Shooting with a truncated series for a Coulomb-plus-cubic potential in three dimensions

(a) A particle in three dimensions has H = −∇² + V with V = 4r³ − 4/r (ħ²/2m = 1). E₀ is its lowest energy. Enclose E₀ with a few terms of a Taylor series.
(b) As in (a), with V = 4r³ − 6/r.
(c) As in (a), with V = 4r³ − 16/r.

Bounds are rounded outwards (lower ones down, upper ones up). Gaps and percentages come from the rounded numbers as printed.

(a) The ground state has no node, so work among radial states. Here ∇²ψ = ψ″ + 2ψ′/r, with weight r².

Solve (H − E)Pφ = 0 by a series P = Σcₙrⁿ with c₀ = 1, and cut it off, leaving (H − E)Pφ = Rφ. If P > 0 and R ≥ 0, Barta's inequality gives E₀ ≥ E. If R ≤ 0 up to a first zero of P, then Pφ cut off there is a trial state, and E₀ ≤ E.

With E = −4 and φ = e^(−2r), n(n + 1)cₙ = (4n − 4)cₙ₋₁ + 4cₙ₋₅. So c₁ = 0/2 = 0 and c₂ = 0/6 = 0. Stopping there,
  P = 1 > 0
  R = 4r³ ≥ 0
so E₀ ≥ −4.

With E = −8/3 and φ = e^(−2r), n(n + 1)cₙ = (4n − 4)cₙ₋₁ − (4/3)cₙ₋₂ + 4cₙ₋₅. So c₁ = 0/2 = 0, c₂ = (−4/3)/6 = −2/9, c₃ = (−16/9)/12 = −4/27, c₄ = (−16/9 + 8/27)/20 = −2/27 and c₅ = (−32/27 + 16/81 + 4)/30 = 122/1215. Stopping there,
  P = 122r⁵/1215 − 2r⁴/27 − 4r³/27 − 2r²/9 + 1 = (r − 3/2)²(122r³/1215 + 92r²/405 + 83r/270 + 3991/22320) + (5/496)(r − 77/10)² > 0
  R = 488r⁸/1215 − 8r⁷/27 − 16r⁶/27 − 3728r⁵/3645 + 512r⁴/243 = r⁵(r − 3/2)²(488r/1215 + 368/405) + (166/135)r⁴(r − 5/4)² + 5r⁵/729 + 361r⁴/1944 ≥ 0
so E₀ ≥ −8/3 > −2.67.

With E = −3/2 and φ = e^(−5r/2), n(n + 1)cₙ = (5n − 4)cₙ₋₁ − (19/4)cₙ₋₂ + 4cₙ₋₅. So c₁ = 1/2, c₂ = (3 − 19/4)/6 = −7/24 and c₃ = (−77/24 − 19/8)/12 = −67/144. Stopping there,
  P(2) = 1 + 1 − 7/6 − 67/18 < 0
  −R = 67r⁶/36 + 7r⁵/6 − 2r⁴ − 3577r³/576 + 1745r²/288 = r²(r − 1)²(67r²/36 + 44r/9 + 71/12) + 47r³/64 + 41r²/288 ≥ 0 up to r = 2
so E₀ ≤ −3/2 = −1.5.

With E = −2 and φ = e^(−3r), n(n + 1)cₙ = (6n − 4)cₙ₋₁ − 7cₙ₋₂ + 4cₙ₋₅. So c₁ = 2/2 = 1, c₂ = (8 − 7)/6 = 1/6, c₃ = (7/3 − 7)/12 = −7/18 and c₄ = (−70/9 − 7/6)/20 = −161/360. Stopping there,
  P(2) = 1 + 2 + 2/3 − 28/9 − 322/45 < 0
  −R = 161r⁷/90 + 14r⁶/9 − 2r⁵/3 − 2567r⁴/360 + 883r³/180 = r⁴(r − 1)²(161r/90 + 77/15) + (4415/576)r³(r − 4/5)² + 421r⁵/2880 ≥ 0 up to r = 2
so E₀ ≤ −2.

So −2.67 ≤ E₀ ≤ −2.00, a gap of 9.8% of the kinetic energy (6.84). Numerically (uncertified) E₀ ≈ −2.352. On the same scale the lower bounds −4.00 and −2.67 miss it by 24% and 4.6%, and the upper bounds −1.50 and −2.00 by 12% and 5.1%.

(b) With E = −26/3 and φ = e^(−4r), n(n + 1)cₙ = (8n − 6)cₙ₋₁ − (22/3)cₙ₋₂ + 4cₙ₋₅. So c₁ = 2/2 = 1 and c₂ = (10 − 22/3)/6 = 4/9. Stopping there,
  P = 4r²/9 + r + 1 > 0
  R = 16r⁵/9 + 4r⁴ + 4r³ − 88r²/27 + 2r/3 = (968/243)r(r − 9/22)² + 16r⁵/9 + 4r⁴ + 4r³/243 ≥ 0
so E₀ ≥ −26/3 > −8.667.

With E = −33/4 and φ = e^(−5r/2), n(n + 1)cₙ = (5n − 6)cₙ₋₁ + 2cₙ₋₂ + 4cₙ₋₅. So c₁ = (−1)/2 = −1/2, c₂ = (−2 + 2)/6 = 0, c₃ = (−1)/12 = −1/12, c₄ = (−7/6)/20 = −7/120 and c₅ = (−133/120 − 1/6 + 4)/30 = 109/1200. Stopping there,
  P = 109r⁵/1200 − 7r⁴/120 − r³/12 − r/2 + 1 = (r − 3/2)²(109r³/1200 + 257r²/1200 + 1703r/4800 + 4/9) + 497r²/3600 + 673r/19200 > 0
  R = 109r⁸/300 − 7r⁷/30 − r⁶/3 + 109r⁵/600 + 19r⁴/300 = r⁵(r − 5/6)²(109r/300 + 67/180) + (5/144)r⁴(r − 4/3)² + 511r⁵/32400 + 13r⁴/8100 ≥ 0
so E₀ ≥ −33/4 = −8.25.

With E = −39/5 and φ = e^(−5r/2), n(n + 1)cₙ = (5n − 6)cₙ₋₁ + (31/20)cₙ₋₂ + 4cₙ₋₅. So c₁ = (−1)/2 = −1/2, c₂ = (−2 + 31/20)/6 = −3/40 and c₃ = (−27/40 − 31/40)/12 = −29/240. Stopping there,
  P(2) = 1 − 1 − 3/10 − 29/30 < 0
  −R = 29r⁶/60 + 3r⁵/10 + 2r⁴ − 18301r³/4800 + 4339r²/2400 = r²(r − 2/3)²(29r²/60 + 17r/18 + 137/45) + r²(29473/64800 − 22447r/129600) ≥ 0 up to r = 2
so E₀ ≤ −39/5 = −7.8.

With E = −8 and φ = e^(−7r/2), n(n + 1)cₙ = (7n − 6)cₙ₋₁ − (17/4)cₙ₋₂ + 4cₙ₋₅. So c₁ = 1/2, c₂ = (4 − 17/4)/6 = −1/24, c₃ = (−5/8 − 17/8)/12 = −11/48 and c₄ = (−121/24 + 17/96)/20 = −467/1920. Stopping there,
  P(2) = 1 + 1 − 1/6 − 11/6 − 467/120 < 0
  −R = 467r⁷/480 + 11r⁶/12 + r⁵/6 − 23299r⁴/7680 + 1331r³/640 = r³(r − 2/3)²(467r²/480 + 797r/360 + 967/360) + r³(45923/51840 − 90449r/207360) ≥ 0 up to r = 2
so E₀ ≤ −8.

So −8.250 ≤ E₀ ≤ −8.000, a gap of 2.3% of the kinetic energy (10.8). Numerically (uncertified) E₀ ≈ −8.1866. On the same scale the lower bounds −8.667 and −8.250 miss it by 4.4% and 0.59%, and the upper bounds −7.800 and −8.000 by 3.6% and 1.7%.

(c) With E = −64 and φ = e^(−8r), n(n + 1)cₙ = (16n − 16)cₙ₋₁ + 4cₙ₋₅. So c₁ = 0/2 = 0 and c₂ = 0/6 = 0. Stopping there,
  P = 1 > 0
  R = 4r³ ≥ 0
so E₀ ≥ −64.

With E = −639/10 and φ = e^(−7r), n(n + 1)cₙ = (14n − 16)cₙ₋₁ + (149/10)cₙ₋₂ + 4cₙ₋₅. So c₁ = (−2)/2 = −1, c₂ = (−12 + 149/10)/6 = 29/60 and c₃ = (377/30 − 149/10)/12 = −7/36. Stopping there,
  P(2) = 1 − 2 + 29/15 − 14/9 < 0
  −R = 7r⁶/9 − 29r⁵/15 + 4r⁴ − 397r³/360 + 1037r²/1800 = (7/9)r⁴(r − 87/70)² + (1959/700)r²(r − 1/4)² + 467r³/1575 + 40441r²/100800 ≥ 0 up to r = 2
so E₀ ≤ −639/10 = −63.9.

So −64.000 ≤ E₀ ≤ −63.900, a gap of 0.16% of the kinetic energy (64.2). Numerically (uncertified) E₀ ≈ −63.9417. On the same scale the lower bound misses it by 0.091%, and the upper by 0.065%.